Boundary terms in a cluster bound for the Hubbard model on a chain with triangles, pentagons and four sites per cell at n = 1

Spin-½ electrons move on an infinite one-dimensional lattice with sites A, B, C and D in each cell. Each cell's bonds, with the far end's cell offset in brackets, are of four types:
  α: A–B
  β: A–D, B–D
  γ: B–C(1), C–A(1)
  δ: C–C(1)
Coordination numbers are 3 for A and B, 4 for C, and 2 for D.

  H = −Σ_bonds t T_ij + Σ_sites U d_i,

with T_ij = Σ_σ (c†_iσ c_jσ + h.c.), n_i = n_i↑ + n_i↓ and d_i = n_i↑ n_i↓. Here t = 1 and U = 5. There is n = 1 electron per site, and e is the ground-state energy per site.

Take the clusters I = A0 B0 D0 C1 and II = B0 C0 C1 A2, with sites numbered 1 to 4 in that order. Sites are named by position, so B1 is site B of cell 1. Which equalities between the means of equivalent operators raise their lower bound on e most, once the weights of H's own terms are optimized?

Bounds are rounded outwards (lower ones down, upper ones up). Gaps and percentages come from the printed numbers.

Averaging a ground state over the lattice's symmetries keeps its energy and gives equivalent terms equal means. The equivalent sites are A ~ B. So if a cluster operator h has the same total coefficient, for each type of term, as one cell of H − μ Σ n_i, then 4e − 4μ = ⟨h⟩, which is at least the lowest level λ of h over all sectors of particle number and Sᶻ. Each bound has its own best μ, and a cluster's means refer to a mixture of the lowest states of h with the right density. Cluster I has the bonds α 12, β 13 23, γ 24. Cluster II has the bonds γ 13 34, δ 23. Equal weights on all their symmetric copies give
  h on I = −(T_12 + T_13 + T_23) − (2/3) T_24 + 2.5(d_1 + d_2) + (5/3) d_4 + 5 d_3 − μ[0.5(n_1 + n_2) + (1/3) n_4 + n_3],
  h on II = −(2/3)(T_13 + T_34) − T_23 + 2.5(d_1 + d_4) + (5/3)(d_2 + d_3) − μ[0.5(n_1 + n_4) + (1/3)(n_2 + n_3)],
and, adding the two λ, e ≥ −0.9694 at μ ≈ 3.62. The largest sector has 36 states. Some of the means that should agree are (uncertified)
  d_1 in I 0.063, d_2 in I 0.157, d_1 in II 0.048, d_4 in II 0.048;
  d_4 in I 0.169, d_2 in II 0.133, d_3 in II 0.170;
  T_13 in I 1.324, T_23 in I 0.348;
  T_24 in I 1.467, T_13 in II 0.709, T_34 in II 0.709;
  n_1 in I 0.845, n_2 in I 1.028, n_1 in II 1.011, n_4 in II 1.011;
  n_4 in I 1.101, n_2 in II 0.989, n_3 in II 0.990.
The optimized weights, at μ = 2.99, round to
  h on I = −T_12 − 0.82 T_13 − 1.18 T_23 − 0.46 T_24 + 2.23 d_1 + 6.55 d_2 − 0.07 d_4 + 5 d_3 − 1.62 n_1 − 3.6 n_2 + 0.09 n_4 − 2.99 n_3.
  h on II = −1.54(T_13 + T_34)/2 − T_23 + 1.22(d_1 + d_4)/2 + 0.2 d_2 + 4.87 d_3 − 0.76(n_1 + n_4)/2 − 0.26 n_2 − 2.82 n_3.
With 0, 1, 2, … electrons the lowest levels are about 0.00, −5.03, −8.76, −9.524, −9.524, −9.518, −8.59, −6.37, −2.53 on I; 0.00, −3.51, −5.11, −5.42, −5.678, −5.676, −5.53, −4.24, −1.39 on II. The proved minima give e ≥ [−9.5244 − 5.6777 + 2.99 × 4]/4 ≥ −0.8106. A separate certificate, not shown, has less rounded coefficients, and its own minima over all particle numbers give −0.8101.

Upper bounds come from trial states. Uncorrelated sites, filled at random so as to minimize just the on-site terms, have energy 0. A Hartree–Fock state in a doubled cell (local spins up to 0.42, hardly any net spin) gives e ≤ −0.4802. Matrix-product states of bond dimension 16, 40 and 100 give e ≤ −0.5570, −0.5803 and −0.5861. A gap is the distance from a lower bound to −0.5861, relative to the energy 0.5861 gained over the uncorrelated sites.

If operators F and G are equivalent in the lattice, a multiple of F − G may be added to h, and the best one forces ⟨F⟩ = ⟨G⟩. We write S_i for the spin at i, P_ij = c†_i↑ c†_i↓ c_j↓ c_j↑ + h.c., X_ij = Σ_σ (c†_iσ c_jσ + h.c.) n_i,−σ, Y_ij = Σ_σ (c†_iσ c_jσ + h.c.)(n_i,−σ − n_j,−σ)² and S_ij = ½ c†_i σ c_j + h.c. (σ being the Pauli matrices). For the five types of operator whose means disagree most, among simple ones on up to three orbitals, imposing just the most violated relation gives
  S_1·S_3 in II − S_2·S_4 in I, with mean 0.196: e ≥ −0.7937;
  Y_24 in I − Y_13 in II, with mean 0.122: e ≥ −0.8016;
  X_42 in I − X_31 in II, with mean 0.048: e ≥ −0.8091;
  S_1·S_23 in I − S_2·S_13 in I, with mean 0.042: e ≥ −0.8085;
  Y_13 in I − Y_23 in I, with mean 0.023: e ≥ −0.8094.
Each step below makes such trials and keeps the best, reoptimizing all coefficients. An arrow is a translation, and ~ another symmetry.
step | F | G | their sites | ⟨F⟩, ⟨G⟩ before | both after | lower bound | its rise as a share of the starting gap
1 | S_1·S_3 in II | S_2·S_4 in I | B0 C1 → B0 C1 | −0.161, −0.357 | −0.224 | −0.7937 | 7.3%
2 | Y_24 in I | Y_34 in II | B0 C1 ~ C1 A2 | 0.710, 0.632 | 0.668 | −0.7903 | 1.5%
3 | S_3·S_4 in II | S_1·S_3 in II | C1 A2 ~ B0 C1 | −0.168, −0.224 | −0.198 | −0.7881 | 1.0%
4 | Y_24 in I | Y_13 in II | B0 C1 → B0 C1 | 0.665, 0.629 | 0.652 | −0.7872 | 0.4%
5 | S_1·S_23 in I | S_2·S_13 in I | A0 B0 D0 ~ B0 A0 D0 | −0.120, −0.143 | −0.131 | −0.7868 | 0.2%
6 | d_2 T_13 in I | d_1 T_23 in I | B0 A0 D0 ~ A0 B0 D0 | 0.018, −0.0004 | 0.009 | −0.7860 | 0.4%
7 | X_32 in II | X_23 in II | C1 C0 ~ C0 C1 | 0.666, 0.635 | 0.648 | −0.7857 | 0.1%
8 | S_1·S_3 in I | S_2·S_3 in I | A0 D0 ~ B0 D0 | −0.128, −0.152 | −0.133 | −0.7854 | 0.1%
9 | P_34 in II | P_24 in I | C1 A2 ~ B0 C1 | 0.073, 0.068 | 0.069 | −0.7851 | 0.1%
10 | n_1 S_2·S_3 in I | n_2 S_1·S_3 in I | A0 B0 D0 ~ B0 A0 D0 | −0.108, −0.114 | −0.113 | −0.7849 | 0.1%
11 | X_13 in II | X_24 in I | B0 C1 → B0 C1 | 0.424, 0.404 | 0.408 | −0.7847 | 0.1%
12 | X_43 in II | X_13 in II | A2 C1 ~ B0 C1 | 0.425, 0.408 | 0.412 | −0.7846 | 0.04%

Optimizing the weights of H's terms imposes 13 relations and gives −0.8101. Whole families, with R_kij = c†_k↑ c†_k↓ (c_i↓ c_j↑ + c_j↓ c_i↑) + h.c., add to that:
family | more relations | lower bound | share of that gap closed
+ S_i·S_j | 3 | −0.7899 | 9.0%
+ Y_ij | 3 | −0.7990 | 5.0%
+ n_i d_j | 9 | −0.8066 | 1.6%
+ d_i d_j | 3 | −0.8071 | 1.3%
+ X_ij | 9 | −0.8073 | 1.3%
+ n_i n_j | 3 | −0.8079 | 1.0%
+ P_ij | 3 | −0.8079 | 1.0%
+ d_k S_i·S_j | 2 | −0.8084 | 0.8%
+ S_k·S_ij | 2 | −0.8085 | 0.7%
+ the families on up to two orbitals together | 33 | −0.7833 | 12%
+ the families on up to three orbitals together | 45 | −0.7823 | 12%
The first eight families' largest mismatches at the optimized weights are S_1·S_3 in II −0.161 against S_2·S_4 in I −0.357; Y_24 in I 0.736 against Y_13 in II 0.614; n_4 d_2 in I 0.062 against n_3 d_1 in II 0.053; d_2 d_4 in I 0.007 against d_1 d_3 in II 0.001; X_42 in I 0.529 against X_31 in II 0.481; n_2 n_4 in I 0.963 against n_1 n_3 in II 0.951; P_13 in II 0.075 against P_24 in I 0.061; d_1 S_2·S_3 in I 0.002 against d_2 S_1·S_3 in I −0.010.
The families d_k T_ij, n_k T_ij, R_kij and n_k S_i·S_j, with eight relations in all, gain next to nothing alone and have no row. The last row took 2 s from a warm start, and the twelve chosen relations reach 92% of its gain over their starting point.

The gap 0.1962 of the best bound splits among the terms of H by the difference of their uncertified means:
term | coefficient per site | mean in the bound | in the best trial state | part of the gap
d_i on A and B | 2.5 | 0.094 | 0.089 | −0.013
d_i on C | 1.25 | 0.162 | 0.141 | −0.026
d_i on D | 1.25 | 0.070 | 0.061 | −0.011
T_ij on α bonds | −0.25 | 0.958 | 0.208 | 0.188
T_ij on β bonds | −0.5 | 0.614 | 0.904 | −0.145
T_ij on γ bonds | −0.5 | 0.899 | 0.804 | 0.048
T_ij on δ bonds | −0.25 | 1.243 | 0.622 | 0.155

Result: −0.7823 ≤ e ≤ −0.5861, a gap of 33%. The lower bound comes from adding the families on up to three orbitals together, by a separate certificate that is not shown. The best mean-field energy found, −0.4802, is too high by 0.1059 to 0.3021.